Eight particles with an exponential well: the lowest level of each permutation symmetry

Eight particles of equal mass move in the three-dimensional continuum at zero total momentum, with H = Σpᵢ²/2m + Σv(rᵢⱼ) over 28 pairs and v(r) = −4 exp(−r). Units are ħ = m = 1. Functions of their positions are sorted by Young diagrams, from the symmetric [8] to the antisymmetric [1,1,1,1,1,1,1,1]. Bound the bottom E of the spectrum for each diagram with at most four rows. Which orderings follow?

Bounds and ranges are rounded outwards (lower ends down, upper ends up). Gaps come from the printed numbers.

Pairs. At zero total momentum H is the sum over pairs of ap² + v with a = 2/8 (Hall–Post), so an even pair is above that operator's lowest even level, and an odd pair above its lowest odd one (0 if there is none). These are at least −1.181 and −0.400. On average, even pairs outnumber odd ones by the diagram's content, Σ(column − row).
Stars. H is also half the sum, over each choice of a central particle, of the others moving independently around it in ap² + v with a = 1/7 (Lévy-Leblond). They must fill its levels as if each column of the diagram were one kind of fermion. Let Fₙ be the sum of the lowest n states; labels such as 1p count the levels within a partial wave. A column of length n then contributes [(8 − n)Fₙ + nFₙ₋₁]/2. The lowest states are at or above −1.538 (1s) and −0.770 (1p ×3).
diagram | content | even, odd pairs | pairs: E ≥
[8] | 28 | 28, 0 | −33.07
[7,1] | 20 | 24, 4 | −29.95
[6,2] | 14 | 21, 7 | −27.61
[6,1,1] | 12 | 20, 8 | −26.82
[5,3] | 10 | 19, 9 | −26.04
[5,2,1] | 7 | 17.5, 10.5 | −24.87
[5,1,1,1] | 4 | 16, 12 | −23.70
[4,4] | 8 | 18, 10 | −25.26
[4,3,1] | 4 | 16, 12 | −23.70
[4,2,2] | 2 | 15, 13 | −22.92
[4,2,1,1] | 0 | 14, 14 | −22.14
[3,3,2] | 0 | 14, 14 | −22.14
[3,3,1,1] | −2 | 13, 15 | −21.36
[3,2,2,1] | −4 | 12, 16 | −20.58
[2,2,2,2] | −8 | 10, 18 | −19.01
Stars beat pairs for none of these; for [2,2,2,2] they give 4 F₄ + 4 F₃ ≥ −27.71.

Upper bounds come from one determinant for each column, a product that has exactly that symmetry because the columns fill nested sets of oscillator orbitals, the lowest being exp(−r²/2s), filled in the order x, y, z, xx, xy, xz, yy, …. With Q quanta, their internal kinetic energy is (Q + 10.5)/2s, and their potential energy is a sum of Talmi integrals Iₖ, the means of v in the densities r²ᵏ exp(−r²/2s). As v is concave in r², any tangent α + λr² lies above it, and that solvable problem bounds E from the same side (envelope theory). The gap to the best lower bound is relative to the size of the lower bound.
diagram | Q | ⟨V⟩ | s | E ≤ | envelope: E ≤ | gap
[8] | 0 | 28I₀ | 0.282 | −32.36 | −26.11 | 2.1%
[7,1] | 1 | 24I₀ + 4I₁ | 0.306 | −28.88 | −22.38 | 3.6%
[6,2] | 2 | (83/4)I₀ + (13/2)I₁ + (3/4)I₂ | 0.332 | −25.66 | −18.94 | 7.1%
[6,1,1] | 2 | 20I₀ + 8I₁ | 0.331 | −25.53 | −18.94 | 4.8%
[5,3] | 3 | (73/4)I₀ + (15/2)I₁ + (9/4)I₂ | 0.36 | −22.68 | −15.78 | 13%
[5,2,1] | 3 | 17I₀ + 10I₁ + I₂ | 0.359 | −22.46 | −15.78 | 9.7%
[5,1,1,1] | 3 | 16I₀ + 12I₁ | 0.358 | −22.29 | −15.78 | 5.9%
[4,4] | 4 | (33/2)I₀ + 7I₁ + (9/2)I₂ | 0.39 | −19.96 | −12.88 | 21%
[4,3,1] | 4 | (59/4)I₀ + (21/2)I₁ + (11/4)I₂ | 0.388 | −19.64 | −12.88 | 17%
[4,2,2] | 4 | 14I₀ + 12I₁ + 2I₂ | 0.388 | −19.51 | −12.88 | 15%
[4,2,1,1] | 4 | (53/4)I₀ + (27/2)I₁ + (5/4)I₂ | 0.387 | −19.37 | −12.88 | 13%
[3,3,2] | 5 | 12I₀ + 12I₁ + 4I₂ | 0.42 | −16.84 | −10.22 | 24%
[3,3,1,1] | 5 | (45/4)I₀ + (27/2)I₁ + (13/4)I₂ | 0.419 | −16.71 | −10.22 | 22%
[3,2,2,1] | 5 | (21/2)I₀ + 15I₁ + (5/2)I₂ | 0.419 | −16.57 | −10.22 | 19%
[2,2,2,2] | 6 | (31/4)I₀ + (33/2)I₁ + (15/4)I₂ | 0.453 | −13.86 | −7.78 | 27%

What follows. The bounds order 66 of the 105 pairs of diagrams, through chains of these steps: [8] is below [7,1]; [7,1] is below [6,2], [6,1,1] and [5,3]; [6,2] and [6,1,1] are below [5,2,1], [5,1,1,1], [4,4], [4,3,1] and [4,2,2]; [5,3], [5,2,1] and [5,1,1,1] are below [4,2,1,1], [3,3,2], [3,3,1,1] and [3,2,2,1]; [4,4], [4,3,1], [4,2,2] and [4,2,1,1] are below [2,2,2,2]. Among them are [6,1,1] < [4,4] and [5,1,1,1] < [3,3,2], where neither diagram comes from the other by moving boxes downwards. The step from [8] to [7,1] costs between 2.4 and 4.2.